Ground state of 7 particles with the Yukawa repulsion exp(−2r)/r on an open cylinder

7 identical classical particles lie on the cylinder ρ = 1, 0 ≤ z ≤ 4 (ρ is the distance from the z axis). Each of the 21 pairs adds v = exp(−2r)/r, with r the straight-line distance. Enclose the lowest energy E₀ over all configurations.

Bounds are rounded outwards (lower ones down, upper ones up). Gaps come from the printed bounds, and shares of the gap are rounded so that they add up.

The tangent in r² at r = 3.42 gives v ≥ 0.0015394 − 0.00010487r² (rounded outwards). All points lie in a ball of squared radius 5, so Σ_pairs r² ≤ 245, and E₀ ≥ 0.0066. A regular 7-gon at ρ = 1 has the distances 0.868, 1.564, 1.95. Unrounded, they give v = 0.2032, 0.02803, 0.01038, so E₀ ≤ 1.70.

The best of 600 numerical descents (point group Cs), with its particles grouped by place on the meridian, and with distances and energies from the unrounded positions:
particles | ρ | z | azimuths φ (°) | nearest r | Σv within
2 | 1 | 0 | 0 226 | 1.839 | 0.01374
1 | 1 | 0.964 | 113 | 1.927 | 0
2 | 1 | 2.352 | 13 214 | 1.967 | 0.00994
2 | 1 | 4 | 113 293 | 2 | 0.00916
Pairs between rows add 0.02198 (1 with 2), 0.00903 (1 with 3), 0.00020 (1 with 4), 0.01535 (2 with 3), 0.00095 (2 with 4), 0.02457 (3 with 4). The total, verified and rounded up, gives E₀ ≤ 0.1050.

Let K(x, x′) = Σ_m K_m(s, s′) cos m(φ − φ′), s being the place on the meridian. If each K_m is a positive semidefinite form in a few functions of s, then Σ_ij K, with i = j included, is a sum of squares. Subtracting it and sharing the one-body terms among the pairs gives E₀ ≥ 21 min [v − 2K(x, x′) + W(x) + W(x′)] with W = −K(x, x)/6. With functions adapted to the trial configuration above, a semidefinite program picks K at sampled positions, and the minimum is then bounded rigorously on small cells that cover all positions. Its dual, the relaxed optimum, is a pair distribution that no configuration need have. The table gives its (uncertified) particle count and mean z in zones cut midway between the rows above, omitting zones with under 0.01 and merging neighbours whose means nearly coincide. Gaps are relative to 7a|v′(a)| = 0.341, with a = 1.97 the median nearest distance.
functions for m = 0, 1, … | relaxed optimum | lower bound | gap | seconds
3 1 | 2 at ≈0, 1.48 at 1.01, 0.9 at 2.71, 2.62 at 3.86 | 0.0544 | 15% | 6.2
4 2 1 | 2.35 at 0.01, 1.12 at 1.53, 1.09 at 2.46, 2.44 at 3.99 | 0.0742 | 9.0% | 6.0
6 4 3 1 | 2.38 at ≈0, 0.1 at 1.39, 2.13 at 2.03, 2.39 at 4 | 0.0949 | 3.0% | 4.8
7 6 5 4 2 | 2.41 at ≈0, 0.01 at 1.09, 2.17 at 2, 2.41 at 4 | 0.0953 | 2.8% | 6.0
10 9 8 7 6 4 1 | 2.41 at ≈0, 2.18 at 2, 2.41 at 4 | 0.0963 | 2.6% | 6.6

Of the best kernel's gap of 0.0087 (with shares from unrounded values), 27% is the trial's Σ_ij K, led by m = 0 (9%), m = 4 (8%), m = 1 (5%) and m = 2 (4%). Passing from sampled positions to whole cells loses under 1%, and the rest is pairs above the minimum.

The number n of particles with 0.5 < z < 3.5 is 3 in the trial and 2.18 in the best kernel's relaxed optimum. Once n is fixed, pairs with two, one or no particles there can have separate minima. For n = 3 a new kernel gives 3 × 0.0052821 + 12 × 0.0052574 + 6 × 0.0036212 ≥ 0.1006. One more kernel is made for n = 0 to 2 together and one for n = 4 to 7 together (20 s in all), and each n takes the best bound from any kernel, the earlier ones included:
n | E, at least
0 | 0.1229
1 | 0.1146
2 | 0.0972
3 | 0.1006
4 | 0.1078
5 | 0.1170
6 to 7 | 0.1240
Bounds above 0.1050 rule out all but n = 2 and 3 for a ground state. In all, 0.0972 ≤ E₀ ≤ 0.1050, a gap of 2.3% against the tangent's 29%.